Ground-state phase diagram of the Ising model on the 1/5-depleted square lattice

The infinite 1/5-depleted square lattice consists of the integer points (x, y) with x + 2y not divisible by 5, with metric R² = x² + y². Each site has a spin σ = ±1, and H = Σ J σᵢσⱼ + Σ Y σᵢσⱼσₖσₗ, counting each pair once, with couplings labelled by symmetry class. Y acts on every image of the square (1,0), (2,0), (1,1), (2,1) (1/4 per site).

class | R² | example | pairs per site
1 | 1 | (1,0) to (2,0) | 1
1′ | 1 | (0,1) to (1,1) | 1/2
2 | 2 | (1,0) to (0,1), ends share no class-1 neighbours | 1

Bound the ground-state energy per site, E₀, for all real J₁, J₁′, J₂ and Y.

With spatial averages C = ⟨σᵢσⱼ⟩ and U = ⟨σᵢσⱼσₖσₗ⟩, the energy per site is E = J₁C₁ + (1/2)J₁′C₁′ + J₂C₂ + (1/4)YU. An inequality that holds in every state of a small cluster can be averaged over all the cluster's symmetry images. That makes it a linear constraint on these moments in any configuration, periodic or not. Below, a, b, c, … are the values on a cluster's sites, in order, and brackets give the classes of their pairs.

On the right triangle a (1,0), b (0,1), c (1,1) [ac in class 1; bc in 1′; ab in 2], ⟨(a+b−c)²⟩ = 3 − 2C₁ − 2C₁′ + 2C₂ ≥ 1, as the sum is odd, so L₁ = 1 − C₁ − C₁′ + C₂ ≥ 0.
On the sites of L₁, (b+c−a)² ≥ 1 gives L₂ = 1 − C₁ + C₁′ − C₂ ≥ 0.
On the sites of L₁, (a−b+c)² ≥ 1 gives L₃ = 1 + C₁ − C₁′ − C₂ ≥ 0.
On the sites of L₁, (a+b+c)² ≥ 1 gives L₄ = 1 + C₁ + C₁′ + C₂ ≥ 0.
On the square a (1,0), b (2,0), c (1,1), d (2,1), add these lines, whose means follow the arrows:
  −(ab + ac + bd + cd) → −4C₁
  2abcd → 2U
Over 2⁴ states the least sum is −2, so L₅ = 1 − 2C₁ + U ≥ 0.
On the sites of L₅, add:
  ab + ac + bd + cd → 4C₁
  2abcd → 2U
Over 2⁴ states the least sum is −2, so L₆ = 1 + 2C₁ + U ≥ 0.

These, with the obvious 1 − U ≥ 0, enclose a polytope with 8 vertices. As E is linear, its least value at a vertex bounds E₀ from below.

vertex | k with Lₖ = 0 | C₁ | C₁′ | C₂ | U | E
I | 1, 2, 3, 5 | 1 | 1 | 1 | 1 | (4J₁ + 2J₁′ + 4J₂ + Y)/4
II | 1, 3, 4, 6 | −1 | 1 | −1 | 1 | (2J₁′ + Y − 4J₁ − 4J₂)/4
III | 1, 2, 4, 5 | 1 | −1 | −1 | 1 | (4J₁ − 2J₁′ − 4J₂ + Y)/4
IV | 1, 3, 5, 6 | 0 | 1 | 0 | −1 | (2J₁′ − Y)/4
V | 2, 4, 5, 6 | 0 | −1 | 0 | −1 | (−2J₁′ − Y)/4
VI | 2, 3, 4, 6 | −1 | −1 | 1 | 1 | (4J₂ + Y − 4J₁ − 2J₁′)/4
VII | 2, 3, 5, 6 | 0 | 0 | 1 | −1 | (4J₂ − Y)/4
VIII | 1, 4, 5, 6 | 0 | 0 | −1 | −1 | (−4J₂ − Y)/4

Periodic structures realize these:
I: σ = +1 everywhere.
II: σ = −1 only where 2x − y ≡ 2, 3 mod 5 (4-site cell).
III: σ = −1 only where 3x + y ≡ 1, 2, 8, 9 mod 10 (8-site cell).
IV: σ = +1 only where 3x + y ≡ 2, 3 mod 10 (8-site cell).
V: σ = −1 only where 3x + y ≡ 1, 3, 8, 9 mod 10 (8-site cell).
VI: σ = −1 only where x + y ≡ 0 mod 2 (8-site cell).
VII: σ = +1 only at (0,−1), (−1,0), (1,0), (0,1), with periods (4,−2), (2,4) (16-site cell).
VIII: σ = −1 only at (0,−1), (2,0), (3,0), (0,1), (0,2), (2,2), (3,2), (0,4), with periods (4,−2), (2,4) (16-site cell).

As all 8 are realized, the bound is always exact. A realized vertex is a ground state wherever no adjacent vertex (in brackets) is lower, for example:
VI: 2J₁ + J₁′ ≥ 0 (I), J₁′ ≥ 2J₂ (II), J₁ ≥ J₂ (III), 2J₁ ≥ 2J₂ + Y (V), 2J₁ + J₁′ ≥ Y (VII).
VII: 2J₁ + J₁′ + Y ≥ 0 (I), J₁′ ≥ 2J₂ (IV), J₁′ + 2J₂ ≤ 0 (V), Y ≥ 2J₁ + J₁′ (VI).
VIII: J₁′ + Y ≥ 2J₁ (II), 2J₁ + Y ≥ J₁′ (III), J₁′ + 2J₂ ≥ 0 (IV), 2J₂ ≥ J₁′ (V).

The last table starts from the box in which each moment has its own range, and admits the Lₖ by cluster size. It counts the region's vertices and those that a structure realizes. The searches whose results were kept took 0.3 s.

inequalities | vertices | realized | relative volume
none | 16 | 4 | 4.80
up to 3 sites | 8 | 4 | 1.60
up to 4 sites | 8 | 8 | 1.00